Torsional levels of 2-methylbenzaldehyde

Let φ be the C(also bonded to C and C)–C–C–O dihedral angle of 2-methylbenzaldehyde (SMILES Cc1ccccc1C=O). In cm⁻¹, on 2π-periodic functions,

H = −(d/dφ)F(d/dφ) + V, F = 1.65 − 0.08 cos φ + 0.16 cos 2φ,
V = 1236 − 121 cos φ − 1122 cos 2φ − 58 cos 3φ + 62 cos 4φ + 3 cos 5φ.

V was fitted to MP2/def2-TZVP energies along a relaxed scan (rms error 10 cm⁻¹), and F to the inverse reduced moment of inertia; the rounded numbers define H. Let E₀ < E₁ < … be the levels whose states are even in φ. Bound the ground level E₀ and the spacings above it, and find what they prove about the shape of 2-methylbenzaldehyde. All claims are about this model, not about experiment.

Bounds, including derived ones, the tabulated min U and any figure marked "at least", are rounded outwards (lower ones down, upper ones up). Percentages come from the printed numbers.

Between 0° and 180°, V peaks at 89° (2420.4). The well at 0° has V = 0.000 and V″ = 4064.00, so its harmonic quantum is √(2·1.73000·4064.00) = 118.581 and its harmonic ground level 59.291. The well at 180° has V = 352.000 and V″ = 2928.00, so its harmonic quantum is √(2·1.89000·2928.00) = 105.204 and its harmonic ground level 404.602.

For any S(φ), Barta's inequality with exp S gives E₀ ≥ min U, where U = V − (FS′)′ − FS′². A cosine series S makes U a polynomial in cos φ, whose minimum is checked by Sturm's theorem.

S = 34 cos φ gives U ≈ 328.540 − 44.500 cos φ − 263.500 cos 2φ − 72.960 cos 3φ + 108.240 cos 4φ + 3.000 cos 5φ, with the minima 58.611 at 7° and 176 at 144°.

S = 35.34 cos φ − 0.339 cos 2φ gives a U with the minima 58.647 at 7° and 58.782 at 139°.

S = 37.89406 cos φ + 0.444577 cos 2φ − 0.622582 cos 3φ gives a U with the minima 58.939595 at 0°, 58.939588 at 12° and 58.939816 at 102°.

cosines in S | best min U found | distance to the upper bound 58.940077, relative to the zero-point energy 58.9 | time
1 | 58.61 | 0.56% | 80 ms
2 | 58.64 | 0.51% | 100 ms
3 | 58.93958 | 0.00084% | 200 ms

Excited levels need another argument. Keep cos mφ for m ≤ M. Within the omitted waves H ≥ 1.48m², and only the first 5 of them couple back, so a finite matrix bounds every level from below. That floor passes E₂ only from m ≈ √(404.4/1.48) = 16.5. The upper ends are Ritz values, and the results after this table use M = 36. Rows that would repeat the one above are left out.

M | E₀ | E₂ | time
6 | [−236, 105] | [119, 774] | 7 ms
12 | [−54, 61] | [83, 405] | 10 ms
18 | [58.903, 58.949] | [308, 405] | 20 ms
24 | [58.940069, 58.940081] | [404.353010, 404.353011] | 20 ms
30 | [58.940076, 58.940077] | [404.353010, 404.353011] | 30 ms

In this table Barta's bound with 3 cosines is passed at M = 24. The lowest harmonic level, 59.291, is too high by at least 0.35.

With E₁ in [293.4044, 293.4045], the spacing E₁ − E₀ is 234.46 to 234.47. The same truncation works in the other sector, where the bounds are subtracted before rounding. Among sin mφ, the lowest level is 117.70 to 117.71 above E₀. E₀ is about 2361.5 below the lowest peak, at 89°.

Which levels belong to the well at 180°? A Ritz vector's residual, over the certified distance to the neighbouring levels, bounds the error in any probability (Davis–Kahan), here by 5×10⁻⁷. The weights from 89° to 180°, with its symmetric images, are:

level | energy | weight
E₀ | [58.940076, 58.940077] | ≤ 0.001
E₁ | [293.4044, 293.4045] | ≤ 0.001
E₂ | [404.353010, 404.353011] | ≥ 0.999

So E₂ is the first of these levels to lie mostly in that range, and it is below the well's rim, 2420.4. That conformer of 2-methylbenzaldehyde is 345.41 to 345.42 cm⁻¹ above the ground level. Against the well at 0°, the minima alone would say 352.00, and the harmonic levels 345.31.

Gaps and ratios use the printed bounds unless stated. Intermediate decimals and uncertified values are each rounded from full precision, but the harmonic levels and the differences between wells use the printed ones.